Proving the ground-state spin of a seven-site cluster with 15 bonds as a hopping varies

The seven sites have one orbital each, and the 15 bonds are 1–2–…–7, 1–3, 1–5, 1–6, 1–7, 2–5, 2–6, 3–5, 3–6 and 4–7. The Hamiltonian is H = −t Σ hᵢⱼ + U Σ nᵢ↑nᵢ↓, where hᵢⱼ = Σσ (c†ᵢσ cⱼσ + h.c.) hops along a bond. Here t = 1 and U = 4, so energies are in units of t.

Let H(λ) be this Hamiltonian with the hopping on 1–6 and 3–5 multiplied by λ. E(S) is the finite model's lowest energy with four electrons and total spin S. Which spin is lowest at each point of 0.2 ≤ λ ≤ 1?

Lower bounds are rounded down, intervals where the spin is proved are rounded inwards, and those that contain a crossing outwards. Percentages come from the printed intervals.

Values on a grid prove nothing in between, but each E is a minimum of functions linear in λ, and so is concave. It therefore lies above the chord through any two lower bounds, between their points, and below the straight line ⟨H(λ)⟩ of any one trial state, whose slope is that state's hopping energy on the scaled bonds per unit λ. The lower bounds below come from verified Cholesky factorizations (the numbers of multiplets are 196 for S = 0 and 210 for S = 1; 0.2 s in all), and the lines from the lowest state at each point, rounded upwards.

λ | E(0) ≥ | line above E(0) | E(1) ≥ | line above E(1) | other spins ≥
0.2 | −7.6785 | −7.3739 − 1.5227λ | −7.5975 | −7.2604 − 1.685λ | −4.4968
0.6 | −8.3033 | −7.3415 − 1.6027λ | −8.2922 | −7.2194 − 1.7878λ | −4.5408
0.66 | −8.3998 | −7.3331 − 1.616λ | −8.3999 | −7.2097 − 1.8031λ | −4.5508
1 | −8.9634 | −7.2604 − 1.7028λ | −9.0277 | −7.1377 − 1.8899λ | −4.6244

The lines above E(0) from λ = 0.2 and 0.6 meet at λ ≈ 0.405, at a height of −7.9906. The nearest rival chord, under E(1), is at −7.9535 there and clears both ends too, so S = 0 on that whole interval. The points were chosen one at a time, each near the middle of a long stretch that was still open. Using every interval's chords and the lines from its two ends, they decide this much:

point added | proved | share of the range left open
0.2 and 1 | S = 0 on (0.2, 0.505); S = 1 on (0.774, 1) | 34%
0.6 | S = 0 on (0.2, 0.646); S = 1 on (0.682, 1) | 4.5%
0.66 | S = 0 on (0.2, 0.6586); S = 1 on (0.6604, 1) | 0.23%

The singlet and the triplet cross somewhere in 0.6586 ≤ λ ≤ 0.6604. At λ = 0.66 their lines' slopes are −1.616 and −1.8031, so raising λ favours the triplet.